A quantum dot of 20 unit cubes in three layers

Layer 1:
· · · ·
A B C D
E F G ·
· H I ·

Layer 2:
· J · ·
· K L M
N O P ·
· · · ·

Layer 3:
· · · ·
· Q R ·
· S T ·
· · · ·

Layers are stacked along z, with x to the right and y up the page. Bound the lowest eigenvalue λ of the continuum −∇² in the union of A to T, with ψ = 0 on its surface. Where is the coarse lower bound's slack?

Bounds are rounded outwards (lower ones down, upper ones up). Gaps come from the printed bounds.

Enlarging the dot lowers λ, so the enclosing 4×4×3 box gives λ ≥ π²(1/16 + 1/16 + 1/9) ≥ 2.330. The ball of the same volume 20, with a radius just under 1.6839, lies lower too (Faber–Krahn), so λ ≥ π²/1.6839² ≥ 3.480. Along a wall-to-wall chord of length ℓ, the kinetic energy is at least π²/ℓ² per unit probability. Summed over the axis-parallel chords through a point, 1/ℓ² is 1/16 + 1/9 + 1/9 = 41/144 in B and C; 1/9 + 1/9 + 1/9 = 1/3 in F, G, K and O; 1/9 + 1/9 + 1/4 = 17/36 in L and P; 1/9 + 1/4 + 1/4 = 11/18 in E, Q, R, S and T; 1/16 + 1/4 + 1 = 21/16 in A and D; 1/9 + 1/4 + 1 = 49/36 in H, I, M and N; and no less in J. So λ ≥ 41π²/144 ≥ 2.810.

A plane section, which costs at least its own lowest level (certified separately), can replace two of the chords. Each cube then pays for its section and for the chord normal to it.

normal | sections and their lower bounds | a cheapest cube | λ ≥
x | BFHJKOQS 3.20; CGILPRT 3.47; AEN 9.58; DM 12.33 | B: 3.20 + π²/16 | 3.81
y | ABCDKLMQR 2.67; EFGNOPST 2.72; HI 12.33; J 19.73 | B: 2.67 + π²/9 | 3.76
z | ABCDEFGHI 2.67; JKLMNOP 4.29; QRST 4.93 | B: 2.67 + π²/9 | 3.76

The inscribed 2×2×3 box BCFGKLOPQRST gives λ ≤ 11π²/18 ≤ 6.032. A better trial state mixes the normalized ground states of four boxes, each extended by zero: u₁ on BCFGKLOPQRST (2×2×3, level 6.032), u₂ on BCDKLM (3×1×2, level 13.44), u₃ on BCFGHI (2×3×1, level 13.44) and u₄ on EFGNOP (3×1×2, level 13.44). Where they overlap, (∫uᵢuⱼ, ∫∇uᵢ·∇uⱼ) is (0.394, 1.84) for u₁u₂ and u₁u₄; (0.290, 1.36) for u₁u₃; (0.174, 0.812) for u₂u₃; (0.348, 1.63) for u₃u₄. These are rounded to the safe side, and ψ = 50u₁ + 3u₂ + 3u₃ + 4u₄ has ∫ψ² ≥ 2908.284 and ∫|∇ψ|² ≤ 17286.696, so λ ≤ 5.944.

Hersch's method gives each shared face its own number p, and adds p∫ψ² over that face to the energy on one side and −p∫ψ² on the other, which changes nothing in total. Each cube then separates into intervals with these Robin coefficients at their ends (∞ at walls), and λ is at least the lowest cube's level. The table gives each interval's two coefficients and its ground state, with rounded constants and coordinates measured within the cube, and adds up the exact levels, each rounded down.

cube | x ends: ground state | y | z | level ≥
A | (∞, −2.2): sinh(2.14x) | (−1, ∞): (1−y) | (∞, ∞): sin(πz) | −4.58 + 9.86 = 5.28
B | (2.2, 0.1): sin(1.17x + 0.49) | (−0.1, ∞): sin(1.50(1−y)) | (∞, −0.4): sin(1.26z) | 1.36 + 2.26 + 1.59 = 5.21
C | (−0.1, 2.4): sin(1.06(1−x) + 0.42) | (0.3, ∞): sin(1.74(1−y)) | (∞, −0.6): sin(1.05z) | 1.12 + 3.03 + 1.10 = 5.25
D | (−2.4, ∞): sinh(2.36(1−x)) | (∞, ∞): sin(πy) | (∞, −0.7): sin(0.921z) | −5.56 + 9.86 + 0.84 = 5.14
E | (∞, −1.6): sinh(1.43x) | (∞, 1): sin(2.03y) | (∞, 0.4): sin(1.79z) | −2.04 + 4.11 + 3.20 = 5.27
F | (1.6, 0.1): cos(1.07x − 0.98) | (2.8, 0.1): sin(1.24y + 0.42) | (∞, 0): sin(πz/2) | 1.15 + 1.52 + 2.46 = 5.13
G | (−0.1, ∞): sin(1.50(1−x)) | (2.5, −0.3): sin(0.903y + 0.35) | (∞, −0.2): sin(1.43z) | 2.26 + 0.81 + 2.05 = 5.12
H | (∞, 0.5): sin(1.84x) | (∞, −2.8): sinh(2.78y) | (∞, ∞): sin(πz) | 3.37 − 7.72 + 9.86 = 5.51
I | (−0.5, ∞): sin(1.17(1−x)) | (∞, −2.5): sinh(2.46y) | (∞, ∞): sin(πz) | 1.35 − 6.08 + 9.86 = 5.13
J | (∞, ∞): sin(πx) | (−3.8, ∞): sinh(3.80(1−y)) | (∞, ∞): sin(πz) | 9.86 − 14.42 + 9.86 = 5.30
K | (∞, 0.3): sin(1.74x) | (−0.3, 3.8): sin(1.02(1−y) + 0.26) | (0.4, 0.9): cos(1.06z − 0.36) | 3.03 + 1.04 + 1.12 = 5.19
L | (−0.3, 2.9): sin(0.948(1−x) + 0.32) | (0.2, ∞): sin(1.69(1−y)) | (0.6, 1): cos(1.18z − 0.47) | 0.89 + 2.85 + 1.38 = 5.12
M | (−2.9, ∞): sinh(2.88(1−x)) | (∞, ∞): sin(πy) | (0.7, ∞): sin(1.92(1−z)) | −8.31 + 9.86 + 3.68 = 5.23
N | (∞, −2.5): sinh(2.46x) | (∞, ∞): sin(πy) | (−0.4, ∞): sin(1.26(1−z)) | −6.08 + 9.86 + 1.59 = 5.37
O | (2.5, 0.1): sin(1.20x + 0.45) | (∞, 0.3): sin(1.74y) | (0, 0.9): cos(0.827z) | 1.45 + 3.03 + 0.68 = 5.16
P | (−0.1, ∞): sin(1.50(1−x)) | (∞, −0.2): sin(1.43y) | (0.2, 0.8): cos(0.926z − 0.21) | 2.26 + 2.05 + 0.85 = 5.16
Q | (∞, 0): sin(πx/2) | (0, ∞): cos(πy/2) | (−0.9, ∞): sin(0.542(1−z)) | 2.46 + 2.46 + 0.29 = 5.21
R | (0, ∞): cos(πx/2) | (0.1, ∞): sin(1.63(1−y)) | (−1, ∞): (1−z) | 2.46 + 2.66 = 5.12
S | (∞, 0): sin(πx/2) | (∞, 0): sin(πy/2) | (−0.9, ∞): sin(0.542(1−z)) | 2.46 + 2.46 + 0.29 = 5.21
T | (0, ∞): cos(πx/2) | (∞, −0.1): sin(1.50y) | (−0.8, ∞): sin(0.759(1−z)) | 2.46 + 2.26 + 0.57 = 5.29

Hence λ ≥ 5.12, set by G, L and R, which beats the planes' 3.81. Subdividing tightens this. Each row below uses the optimal p on its grid for the lower bound, and Rayleigh–Ritz with piecewise triquadratic functions for the upper one. Graded parts grow as 1:3:5 from both ends.

parts per side | numbers p | functions | lower | upper | gap/upper | time
1 | 32 | 69 | 5.18 | 5.62 | 7.8% | 10 ms
2 equal | 368 | 875 | 5.29 | 5.53 | 4.3% | 50 ms
4 equal | 3392 | 8535 | 5.39 | 5.51 | 2.2% | 0.8 s
4 graded | 3392 | 8535 | 5.420 | 5.496 | 1.4% | 0.8 s
6 graded | 11952 | 30659 | 5.452 | 5.491 | 0.71% | 8.5 s

With undivided cubes, the best p makes all 20 levels equal, and their Lagrange multipliers act as probabilities. On the best trial state the 20 inequalities have a total slack of 5.491 − 5.18 ≈ 0.31. The shares, uncertified, are:

cube | multiplier | trial probability | slack
O | 15.9% | 15.8% | 20.0%
K | 14.7% | 14.8% | 15.7%
L | 14.5% | 14.5% | 14.1%
P | 11.7% | 12.9% | 2.6%
F | 9.5% | 8.4% | 12.3%
B | 6.3% | 6.3% | 8.7%
G | 5.8% | 5.9% | 6.5%
C | 5.3% | 5.7% | 5.5%
Q | 3.2% | 3.5% | 0.4%
S | 3.1% | 3.5% | 0.5%
R | 3.2% | 3.5% | 0.5%
T | 2.9% | 3.3% | 0.1%
E | 1.0% | 0.5% | 2.2%
N | 0.7% | 0.4% | 3.0%
M | 0.5% | 0.3% | 2.0%
A | 0.4% | 0.2% | 1.5%
H | 0.4% | 0.2% | 1.3%
D | 0.3% | 0.1% | 0.7%
I | 0.3% | 0.1% | 0.8%
J | 0.3% | 0.1% | 1.6%